Ground-space overlaps and the gap of a qutrit chain with a matrix-product ground state

On an infinite chain with the states |0⟩, |1⟩, |2⟩, Ω has amplitudes ⋯A(s₁)A(s₂)⋯, where
A(0) = [[0,1], [1,0]]
A(1) = [[2,0], [0,1]]
A(2) = [[1,0], [0,−2]]
In H = Σhᵢ, each h projects 2 adjacent sites on the kernel of their density matrix in Ω. Bound the bulk gap Δ.

All bounds are rounded outwards (lower ones down, upper ones up). Percentages come from the printed bounds.

The entries of A(s₁)A(s₂) give the 2-site states that occur in Ω:
(1,1): |00⟩ + 4|11⟩ + 2|12⟩ + 2|21⟩ + |22⟩
(1,2): |01⟩ − 2|02⟩ + 2|10⟩ + |20⟩
(2,1): 2|01⟩ + |02⟩ + |10⟩ − 2|20⟩
(2,2): |00⟩ + |11⟩ − 2|12⟩ − 2|21⟩ + 4|22⟩
They span 4 of 9 dimensions. Products of length 2 span all 2×2 matrices and 3 sites have exactly 4 zero-energy states. So on any longer stretch those differ only by their end indices, and Ω is the infinite chain's only one.

Lower bounds. Let εₘ be the least nonzero level of m consecutive terms with open ends. Terms more than 1 apart commute, so their products are ≥ 0, and ‖h‖ ≤ 1. Squaring the block and adding its translates, as Knabe did, then gives Δ ≥ (mεₘ − 1)/(m − 1). Gosset and Mozgunov's weights j(m + 1 − j) on the terms give (35/32)(ε₅ − 1/7) at m = 5. A semidefinite program also finds a γ for which H² − γH splits into positive m-term pieces and positive distant products, so Δ ≥ γ.
m | largest matrix | εₘ ≥ | Knabe | Gosset–Mozgunov | unknowns in the program | γ | seconds
2 | 14 | 1/2 | none | none | 9 | none | <0.01
3 | 41 | 0.3334 | 0.0001 | 0.0463 | 144 | 0.0709 | 0.04
4 | 122 | 0.2460 | none | 0.0547 | 1521 | 0.07524 | 1
5 | 365 | 0.1958 | none | 0.0579 | – | not run | 0.1

The transfer map E(X) = ΣA(s)XA(s)ᵀ is [[5,1], [1,5]] on X₁₁,X₂₂ and [[0,1], [1,0]] on X₁₂,X₂₁. From (x + 1)(x − 1)(x − 4)(x − 6) = 0 its top eigenvalue is λ = 6, with left eigenvector L = diag(1, 1) and right R = diag(1, 1). The next in modulus is 4, so the correlation length is 2.47.

Inner products of n-site ground states are entries of Eⁿ, here block by block:
E²: [[26,10], [10,26]]; [[1,0], [0,1]]
E³: [[140,76], [76,140]]; [[0,1], [1,0]]
E⁴: [[776,520], [520,776]]; [[1,0], [0,1]]
E⁵: [[4400,3376], [3376,4400]]; [[0,1], [1,0]]
They fix δ = ‖G_XY G_YZ − G_XYZ‖, where G projects on the zero-energy states of adjacent stretches X, Y, Z. Following Fannes, Nachtergaele and Werner, cover the chain by blocks XY of m terms, s = |X| = |Z| sites apart. Each is at least εₘ(1 − G), and those projectors add up to an operator with gap at least 1 − 2δ. Averaging over the s placements gives Δ ≥ (s/m)εₘ(1 − 2δ):
2+1+2 sites: δ² = (995 + 13√1441)/4312, δ ≤ 0.588, no bound
2+2+2 sites: δ ≤ 0.372, Δ ≥ (2/3)·0.3334·0.256 ≥ 0.0569
3+2+3 sites: δ ≤ 0.413, Δ ≥ (3/4)·0.2460·0.174 ≥ 0.0321
3+3+3 sites: δ ≤ 0.273, Δ ≥ (3/5)·0.1958·0.454 ≥ 0.0533
Nachtergaele's martingale method instead sorts an excitation by the leftmost site Z at which it leaves the ground space. If YZ has n sites and m terms, X is infinite and δ√n < 1, then Δ ≥ εₘ(1 − δ√n)²/m:
∞+2+1 sites: δ ≤ 0.348, δ√3 ≤ 0.603, Δ ≥ 1/2·0.397²/2 ≥ 0.0394
∞+3+1 sites: δ ≤ 0.226, δ√4 ≤ 0.452, Δ ≥ 0.3334·0.548²/3 ≥ 0.0333
∞+4+1 sites: δ ≤ 0.149, δ√5 ≤ 0.334, Δ ≥ 0.2460·0.666²/4 ≥ 0.0272
∞+5+1 sites: δ ≤ 0.0986, δ√6 ≤ 0.242, Δ ≥ 0.1958·0.758²/5 ≥ 0.0224

One site has density matrix [[2,0,0], [0,5,0], [0,0,5]]/12. A single mode Σₓe^(ikx)(Oₓ − ⟨O⟩)Ω is orthogonal to Ω, so Δ is at most its energy f/S, where f and S are the Fourier sums over all x of ⟨O₀†HOₓ⟩ and of the connected Cₓ = ⟨O₀†Oₓ⟩. Leaving out each O that repeats a bound:
O | ⟨O⟩ | C₀, C₁, C₂ | f | k | S | Δ ≤
|0⟩⟨0| | 1/6 | 5/36, 0, 0 | 185/972 − (85/972) cos k | 0 | 5/36 | 20/27
|0⟩⟨1| | 0 | 5/12, 1/18, 5/432 | 925/1944 + (25/243) cos k | 0 | 233/420 | 1.05
|1⟩⟨0| | 0 | 1/6, 1/18, 5/432 | 167/972 + (113/1215) cos k | 0 | 32/105 | 0.869
|1⟩⟨1| | 5/12 | 35/144, 1/16, 1/24 | 601/1944 − (131/4860) cos k | 0 | 89/144 | 0.457
|1⟩⟨2| | 0 | 5/12, 1/9, 2/27 | 0.550 + (64/1215) cos k | 0 | 13/12 | 0.557
Optimizing a plane wave of one tensor that replaces the A's on 1, 2, 3, 4, 5 sites (8, 24, 72, 216, 648 parameters, 2 s) gives Δ ≤ 0.07614, 0.07569, 0.07568, 0.07568, 0.07568 at k = 0.

So 0.07524 ≤ Δ ≤ 0.07568, a width of 0.58% of the upper bound. Overlapping blocks reach 75% of the upper bound, and the martingale method 52%.